A one-dimensional cluster A₃B₂ with contact forces

The real line holds three bosons A of mass 2 and two bosons B of mass 9. H = Σpᵢ²/2mᵢ + Σgᵢⱼδ(xᵢ − xⱼ) over ten pairs (ħ = 1), where g(AA) = 1, g(AB) = −2 and g(BB) = −4. Is A₃B₂ stable, and where is the bottom E of its spectrum?

Decimal bounds, including those on the margin of stability, are rounded outwards (lower ones down, upper ones up). Percentages come from the printed bounds.

A pair of reduced mass μ has the cusp exp(−κ|x|), with κ = −μg: κ(AA) = −1 × 1 = −1, κ(AB) = 2 × 18/11 = 36/11 and κ(BB) = 4 × 9/2 = 18. So AB is bound at −½ × 36/11 × 2 = −36/11 and B₂ is bound at −½ × 18 × 4 = −36.

Hall–Post: the internal kinetic energy is the sum of the pairs' relative ones with weights (mᵢ + mⱼ)/24, and each weight divides that pair's energy. Dropping the AA repulsion leaves E ≥ −6 × (36/11)/(11/24) − 36/(3/4) = −10992/121 ≥ −90.8430.

Barta: E is at least the least Hψ/ψ of any positive ψ. The product ψ of the ten cusps cancels every δ, and decays in each gap at the rate a = Σκ of the pairs spanning it. With vᵢ = −∂ᵢ ln ψ/mᵢ, the six orderings up to reflection have
ordering | a | v | Hψ/ψ = −Σ½mv² | probability
AAABB | 50/11, 122/11, 216/11, 306/11 | −25/11, −36/11, −47/11, −10/11, 34/11 | −625/121 − 1296/121 − 2209/121 − 450/121 − 5202/121 = −9782/121 | 0.1287
AABAB | 50/11, 122/11, 284/11, 306/11 | −25/11, −36/11, −18/11, −1, 34/11 | −625/121 − 1296/121 − 1458/121 − 1 − 5202/121 = −8702/121 | 0.0979
AABBA | 50/11, 122/11, 284/11, 50/11 | −25/11, −36/11, −18/11, 26/11, 25/11 | −625/121 − 1296/121 − 1458/121 − 3042/121 − 625/121 = −7046/121 | 0.5992
ABAAB | 50/11, 284/11, 284/11, 306/11 | −25/11, −26/11, 0, −1, 34/11 | −625/121 − 3042/121 − 1 − 5202/121 = −8990/121 | 0.0421
ABABA | 50/11, 284/11, 284/11, 50/11 | −25/11, −26/11, 0, 26/11, 25/11 | −625/121 − 3042/121 − 3042/121 − 625/121 = −7334/121 | 0.1287
BAAAB | 306/11, 284/11, 284/11, 306/11 | −34/11, 1, 0, −1, 34/11 | −5202/121 − 1 − 1 − 5202/121 = −10646/121 | 0.0034
The least value, in BAAAB, proves E ≥ −10646/121 ≥ −87.9835. The probabilities go as 1/Πa, halved for ABABA and BAAAB with no separate mirror image, and averaging with their unrounded values gives E ≤ −63.5662.

The v need not be a gradient. Squaring ∂ᵢ + mᵢvᵢ proves E ≥ −max Σ½mv² whenever the separation speeds of two neighbours, before and after their exchange, add up to at least −2g: −2 for AA, 4 for AB and 8 for BB. The optimum rounds to this, with v reversed and negated in mirror images.
ordering | v | Σ½mv²
AAABB | −1.58, −2.58, −3.58, −1.14, 2.86 | 64.6256
AABAB | −2.07, −3.07, −1.72, −0.16, 2.9 | 64.8932
AABBA | −2.41, −3.41, −1.71, 2.29, 3.23 | 64.626
ABAAB | −2.57, −2.21, 0.44, −0.56, 2.81 | 64.623
ABABA | −2.93, −2.3, 0, 2.3, 2.93 | 64.7798
BAAAB | −2.64, 1, 0, −1, 2.64 | 64.7264
In AABBA, for instance, AA has 2 × (−1) = −2, AB has 1.7 + 2.3 = 4 with ABABA, BB has 2 × 4 = 8 and BA has 0.94 + 3.06 = 4 with AABAB. Hence E ≥ −64.8932.

For an upper bound, let the rate in a gap depend freely on the two groups that it separates: a = 5.3 for A–A₂B₂, 26.8 for B–A₃B, 11.5 for A₂–AB₂, 26.3 for AB–A₂B and 18.4 for B₂–A₃.
ordering | probability, rounded to sum to 1 | v | Σ½mv² | contacts Σga
AAABB | 0.1575 | −2.65, −3.1, −3.45, −14/15, 134/45 | 72.36 | 5.3 + 11.5 − 36.8 − 107.2 = −127.2
AABAB | 0.1102 | −2.65, −3.1, −74/45, −0.25, 134/45 | 68.77 | 5.3 − 23 − 52.6 − 53.6 = −123.9
AABBA | 0.5574 | −2.65, −3.1, −74/45, 7/3, 2.65 | 60.32 | 5.3 − 23 − 105.2 − 10.6 = −133.5
ABAAB | 0.0482 | −2.65, −7/3, 0, −0.25, 134/45 | 71.49 | −10.6 − 52.6 + 26.3 − 53.6 = −90.5
ABABA | 0.1219 | −2.65, −7/3, 0, 7/3, 2.65 | 63.05 | −10.6 − 52.6 − 52.6 − 10.6 = −126.4
BAAAB | 0.0048 | −134/45, 0.25, 0, −0.25, 134/45 | 79.93 | −53.6 + 26.3 + 26.3 − 53.6 = −54.6
The unrounded entries give E ≤ −64.0218, and sums of 3, 8 and 24 such functions, with identical particles told apart and then symmetrized, give −64.1695, −64.2283 and −64.2626 (4.0 s).

Against E ≤ −64.2626, relative gaps are 41% for Hall–Post, 37% for Barta and 0.64% for the unrounded v, whose bound is −64.6765 (10 ms). Dropping the AA repulsion lowers that to −72.976. Uncertified, the optimum's multipliers (and the trial state) give probability 0.502 (0.536) to AABBA, 0.207 (0.176) to AAABB and 0.110 (0.118) to ABABA, the trial state's three likeliest orderings, while ⟨δ⟩ is 2.26 (2.46) for AA, 5.04 (5.04) for AB and 18.91 (18.89) for BB.

The same bound on the fragments gives thresholds of at least −57.6494 for A + A₂B₂, at least −48.2230 for A₂ + AB₂, −36 for B₂ + A₃, at least −8.6023 for AB + A₂B and at least −6.6143 for B + A₃B. So A₃B₂ is stable, by at least 6.6132, or about 10% of |E|.